Three proposed lower bounds for Te³³⁺

In atomic units and in the continuum, 19 electrons around a fixed charge 52 have H = Σ (pᵢ²/2 − 52/rᵢ) + Σ 1/rᵢⱼ, with 171 pairs. E is the lowest energy.
Test these claims.
(a) The shells up to n hold about 2n³/3 electrons and each full one binds by 52², so E ≥ −52²·28.5^(1/3).
(b) Bazley's projection gives a pair a repulsion of at least 832/35, from ⟨r₁₂⟩ = 35/832. With 171 pairs added to the bare shells, E ≥ −1352·(2 + 8/4 + 9/9) + 171·832/35.
(c) The shells hold 2, 8, 9. Drop the repulsion within each shell, and let the lower shells screen the nucleus: E ≥ −2·52²/2 − 8·50²/8 − 9·42²/18.

Final and intermediate bounds are rounded outwards (lower ones down, upper ones up). Gaps come from the printed bounds.

1. A trial state. For this bound, take the filling 1s² 2p⁶ 2s² 3d⁹, which needn't be the atom's own. Average over determinants and drop exchange. By Newton's theorem each pair repels by at most ⟨1/r⟩ of its later member, so each subshell sees a point charge Z* and can be hydrogenic. Within a nodeless one there is a further factor 1 − C(4n, 2n)/16ⁿ, at most 5/8 for 1s, 0.73 for 2p and 0.78 for 3d. Some combination of hydrogenic 1s and 2s is orthogonal to the 1s already chosen, and serves as 2s with energy at most −Z*²/8.
1s²: Z* = 52 − 5/16 = 51.6875, energy −2·51.6875²/2 ≤ −2671
2p⁶: Z* = 52 − 2 − 2.5·0.73 = 48.175, energy −6·48.175²/8 ≤ −1740
2s²: Z* = 52 − 8 − 0.5 = 43.5, energy −2·43.5²/8 ≤ −473
3d⁹: Z* = 52 − 10 − 4·0.78 = 38.88, energy −9·38.88²/18 ≤ −755
The sum gives E ≤ −5639.

2. A bound that holds. Without repulsion the levels −1352/n² fill as 2, 8, 9, so E ≥ −1352·(2 + 8/4 + 9/9) = −6760.

3. The claims.
(a) comes to −8260 (rounded down), and is sound. The shells up to n hold n(n + 1)(2n + 1)/3, which is more, so the estimate errs on the safe side: exact filling gives −1352·(2 + 8/4 + 9/9) = −6760.
(b) comes to −2696 (rounded down), and is false: the trial state lies at least 2943 below it. The projection only counts pairs with both electrons in 1s, and at most one of the 171 is there.
(c) comes to −6086, which the bounds here don't decide. The argument fails. A point charge at the nucleus can repel more than the electron that it stands for: 1/r₁₂ ≥ 1/r₂ fails whenever electron 1 is on the far side.

Result: −6760 ≤ E ≤ −5639. Relative to the trial state's total binding, 5639, the gaps are 19.9% (no repulsion) and 46.5% (claim (a)).